Onsager's bound for 24 fermions with six internal states around a charge 24

In atomic units and in the continuum, 24 fermions of unit mass, each with six internal states, around a fixed charge 24 have H = Σ (pᵢ²/2 − 24/rᵢ) + Σ 1/rᵢⱼ, with 276 pairs. Bound the lowest energy E.

Final and intermediate bounds are rounded outwards (lower ones down, upper ones up), with their coefficients rounded in the safe direction. Gaps and percentages come from the printed numbers.

1. Bare shells. The repulsion is positive and can be dropped. The levels −288/n², with 6n² places each, fill as 6, 18, so E ≥ −288·(6 + 18/4) = −3024.

2. Screened shells. Let v = δ/(e^(δr) − 1). Lowering the centrifugal 1/r² to v² + δv makes −24v solvable (Eckart), with levels −(24/n − nδ/2)²/2 for all ℓ < n. Once n²δ ≥ 48 a level counts as 0, which is higher. Their filled sum is at least
S = −3(24 − δ/2)² − 9(12 − δ)² = −3024 + 288δ − 39δ²/4.
A cloud with potential Q(1/r − v) turns p²/2 − 24/r into Q/24 of the screened operator plus 1 − Q/24 of the bare one, and each is filled separately.

3. One kernel for everything. The kernel w = 1/r − v has a positive Fourier transform (Mathieu's inequality), and w(0) = δ/2. So the w-energy of 24 unit charges and a central −Q, self-energies included, isn't negative: Σ 1/rᵢⱼ ≥ QΣ w(rᵢ) − (24 + Q²)δ/4. Here and below, the rows show the best Q from a scan of integers, and a few others.
Q = 12: E ≥ (1/2)S − (1/2)·3024 − (24/4 + 144/4)δ ≥ −3024 + 102δ − 4.875δ², at least −2492 for δ = 10.
Q = 16: E ≥ (2/3)S − (1/3)·3024 − (24/4 + 256/4)δ ≥ −3024 + 122δ − 6.5δ², at least −2452 for δ = 9.4.
Q = 24: E ≥ S − (24/4 + 576/4)δ ≥ −3024 + 138δ − 9.75δ², at least −2536 for δ = 7.1.

4. Onsager's inequality. The kernel (1 − e^(−μr))/r < 1/r is positive definite, and completing its square about a potential u(r)/r with u(0) = 0 gives Σ 1/rᵢⱼ ≥ Σ u(rᵢ)/rᵢ − ½∫(u′² + u″²/μ²)dr − 12μ. For u = Q(1 − rv) the integral term is Q²(δ + δ³/(5μ²))(15 − π²)/36, and (15 − π²)/36 < 1/7. The best μ/δ is near (Q²/210)^(1/3).
Q = 12, μ = 0.88δ: E ≥ (1/2)S − (1/2)·3024 − (144/7 + 144/(35·0.88²) + 24·0.88/2)δ ≥ −3024 + 107.5δ − 4.875δ², at least −2432 for δ = 11.
Q = 18, μ = 1.2δ: E ≥ (3/4)S − (1/4)·3024 − (324/7 + 324/(35·1.2²) + 24·1.2/2)δ ≥ −3024 + 148.8δ − 7.313δ², at least −2268 for δ = 10.
Q = 24, μ = 1.4δ: E ≥ S − (576/7 + 576/(35·1.4²) + 24·1.4/2)δ ≥ −3024 + 180.5δ − 9.75δ², at least −2189 for δ = 9.3.

5. A trial state. For this bound, take the filling 1s⁶ 2p¹⁸, which needn't be the atom's own. Average over determinants and drop exchange. By Newton's theorem each pair repels by at most ⟨1/r⟩ of its later member, so each subshell sees a point charge Z* and can be hydrogenic. Within a nodeless one there is a further factor 1 − C(4n, 2n)/16ⁿ, at most 5/8 for 1s and 0.73 for 2p.
1s⁶: Z* = 24 − 2.5·5/8 = 22.4375, energy −6·22.4375²/2 ≤ −1510
2p¹⁸: Z* = 24 − 6 − 8.5·0.73 = 11.795, energy −18·11.795²/8 ≤ −313
The sum gives E ≤ −1823.

Result: −2189 ≤ E ≤ −1823. Relative to the trial state's total binding, 1823, the gaps are 65.9% (no repulsion), 34.5% (Onsager, one kernel) and 20.1% (Onsager). Screening with Q = 24 closes 69.5% of the first gap.

Uncertified slack: at Q = 24 and δ = 9.3 the true one-particle levels are 1s⁶ −187.2, 2s⁶ −3.6, with 12 left near zero. They sum to about −1145, against S ≈ −1189, so step 2 loses 44. A numerical mean field with exchange gives −1877, which is 54 below the trial bound. That leaves 268 of the gap 366 to Onsager's step and that estimate's own error.

Second case. 24 fermions of unit mass, each with six internal states, around a fixed charge 27 have H = Σ (pᵢ²/2 − 27/rᵢ) + Σ 1/rᵢⱼ, with 276 pairs.

1. Bare shells. The levels −729/(2n²), with 6n² places each, fill as 6, 18, so E ≥ −(729/2)·(6 + 18/4) = −15309/4 ≥ −3828.

2. Screened shells. Their filled sum is at least
S = −3(27 − δ/2)² − 9(27/2 − δ)² = −15309/4 + 324δ − 39δ²/4.

3. Onsager's inequality. The kernel (1 − e^(−μr))/r < 1/r is positive definite, and completing its square about a potential u(r)/r with u(0) = 0 gives Σ 1/rᵢⱼ ≥ Σ u(rᵢ)/rᵢ − ½∫(u′² + u″²/μ²)dr − 12μ. The best μ/δ is near (Q²/210)^(1/3).
Q = 12, μ = 0.88δ: E ≥ (4/9)S − (5/9)·3828 − (144/7 + 144/(35·0.88²) + 24·0.88/2)δ ≥ −3828 + 107.5δ − 4.334δ², at least −3163 for δ = 12.
Q = 18, μ = 1.2δ: E ≥ (2/3)S − (1/3)·3828 − (324/7 + 324/(35·1.2²) + 24·1.2/2)δ ≥ −3828 + 148.8δ − 6.5δ², at least −2978 for δ = 11.
Q = 24, μ = 1.4δ: E ≥ (8/9)S − (1/9)·3828 − (576/7 + 576/(35·1.4²) + 24·1.4/2)δ ≥ −3828 + 180.5δ − 8.667δ², at least −2890 for δ = 10.
Q = 27, μ = 1.5δ: E ≥ S − (729/7 + 729/(35·1.5²) + 24·1.5/2)δ ≥ −3828 + 192.6δ − 9.75δ², at least −2877 for δ = 9.9.

4. A trial state.
1s⁶: Z* = 27 − 2.5·5/8 = 25.4375, energy −6·25.4375²/2 ≤ −1941
2p¹⁸: Z* = 27 − 6 − 8.5·0.73 = 14.795, energy −18·14.795²/8 ≤ −492
The sum gives E ≤ −2433.

Result: −2877 ≤ E ≤ −2433. Relative to the trial state's total binding, 2433, the gaps are 57.3% (no repulsion) and 18.2% (Onsager). Screening with Q = 27 closes 68.2% of the first gap.

Uncertified slack: at Q = 27 and δ = 9.9 the true one-particle levels are 1s⁶ −243.1, 2s⁶ −6.5, 2p¹² −0.91. They sum to about −1509, against S ≈ −1575, so step 2 loses 66. A numerical mean field with exchange gives −2499, which is 66 below the trial bound. That leaves 312 of the gap 444 to Onsager's step and that estimate's own error.